Building the Kantorovich potential of three electrons on 8 sites of a triangular lattice

A finite lattice model has three electrons, at most one per site. Along two unit vectors at 60°, the sites are A (0,0), B (1,0), C (2,0), D (3,0), E (4,0), F (0,1), G (1,1), H (2,1):

  A B C D E
   F G H

The gate-screened pair energy 120(1/r − 1/√(r² + 4)) is rounded to w = 66, 24, 18, 9, 7, 4, 3 at squared distances r² = 1, 3, 4, 7, 9, 13, 16. The mean occupations are ρ = A 0.2, B 0.3, C 0.9, D 0.2, E 0.1, F 0.8, G 0.3, H 0.2. A plan is a mixture of configurations (lists of occupied sites) with these means, and V is the least mean repulsion of any plan. No quantum state with these occupations has less.

The pair energies are
   B  C  D  E  F  G  H
A 66 18  7  3 66 24  9
B    66 18  7 66 66 24
C       66 18 24 66 66
D          66  9 24 66
E              4  9 24
F                66 18
G                   66

Given any potential u on the sites, call a configuration's repulsion minus its sum of u its net energy. If c is the lowest of the 56 net energies, averaging gives V ≥ c + Σ u_i ρ_i. Start from the Hartree potential Σ_{j≠i} w_ij ρ_j, rounded: u = A 100, B 154, C 91, D 100, E 43, F 80, G 156, H 118. The lowest is BDG, with c = 108 − 154 − 100 − 156 = −302, so V ≥ −302 + 306.8 = 4.8.

If every lowest configuration has at most k electrons in a set S, but ρ(S) > k, raising u on S by δ gains δ(ρ(S) − k), until a fuller configuration ties. Each step scans many sets for an S with a large gain. It lists the configurations that are lowest, then one that ties with them soonest and its present net energy. A site written twice counts double, and is raised by 2δ.
1. S = CF has ρ = 1.7 but gets none from BDG. BFH has 1 there, at 108 − 154 − 80 − 118 = −244, so δ = 58. Now u = (100, 154, 149, 100, 43, 138, 156, 118), c = −302, V ≥ 103.4.
2. S = BCEFG has ρ = 2.4 but gets 2 from BDG, BFH. CFG has 3 there, at 156 − 149 − 138 − 156 = −287, so δ = 15. Now u = (100, 169, 164, 100, 58, 153, 171, 118), c = −332, V ≥ 109.4.
3. S = ACDH has ρ = 1.5 but gets 1 from BDG, BFH, CFG. ACG has 2 there, at 108 − 100 − 164 − 171 = −327, so δ = 5. Now u = (105, 169, 169, 105, 58, 153, 171, 123), c = −337, V ≥ 111.9.
4. S = ABCDEF has ρ = 2.5 but gets 2 from ACG, BDG, BFH, CFG, CFH. BCF has 3 there, at 156 − 169 − 169 − 153 = −335, so δ = 2. Now u = (107, 171, 171, 107, 60, 155, 171, 123), c = −341, V ≥ 112.9.
5. S = CD has ρ = 1.1 but gets at most 1 from ACG, BCF, BDG, BFH, CFG, CFH. CDF has 2 there, at 99 − 171 − 107 − 155 = −334, so δ = 7. Now u = (107, 171, 178, 114, 60, 155, 171, 123), c = −348, V ≥ 113.6.
6. S = E has ρ = 0.1 but gets none from ACG, BCF, BDG, CDF, CFG, CFH. CEF has 1 there, at 46 − 178 − 60 − 155 = −347, so δ = 1. Now u = (107, 171, 178, 114, 61, 155, 171, 123), c = −348, V ≥ 113.7.
7. S = AABDEFFGH has ρ = 3.1 but gets 3 from ACG, BCF, BDG, CDF, CEF, CFG, CFH. BDF has 4 there, at 93 − 171 − 114 − 155 = −347, so δ = 1. Now u = (109, 172, 178, 115, 62, 157, 172, 124), c = −351, V ≥ 113.8.

The lowest configurations can now be mixed into ρ, and such a plan attains the bound:
probability | configuration | repulsion | sum of u
0.2 | ACG | 18 + 24 + 66 = 108 | 459
0.2 | BCF | 66 + 66 + 24 = 156 | 507
0.2 | CFH | 24 + 66 + 18 = 108 | 459
0.1 | BDF | 18 + 66 + 9 = 93 | 444
0.1 | CDF | 66 + 24 + 9 = 99 | 450
0.1 | CEF | 18 + 24 + 4 = 46 | 397
0.1 | CFG | 24 + 66 + 66 = 156 | 507
Hence V = 0.2·108 + 0.2·156 + 0.2·108 + 0.1·93 + 0.1·99 + 0.1·46 + 0.1·156 = 113.8, which is 39.5 below the mean field, Σ_{i<j} w_ij ρ_i ρ_j = 153.3. Relative to that 39.5, the gap was 276% initially, 11% after step 2, 2.3% after step 4 and 0.25% after step 6.

An error in the potential leaves the bound valid, at this price:
change | a lowest configuration | change in c | change in Σ u_i ρ_i | loss
u_C + 5 | ACG | −5 | 4.5 | 0.5
u_C − 5 | BDF | 0 | −4.5 | 4.5
u_B + 5 | BCF | −5 | 1.5 | 3.5
u_B − 5 | ACG | 0 | −1.5 | 1.5
u_A + 5 | ACG | −5 | 1 | 4
u_A − 5 | BCF | 0 | −1 | 1
u_H + 5 | CFH | −5 | 1 | 4
u_H − 5 | ACG | 0 | −1 | 1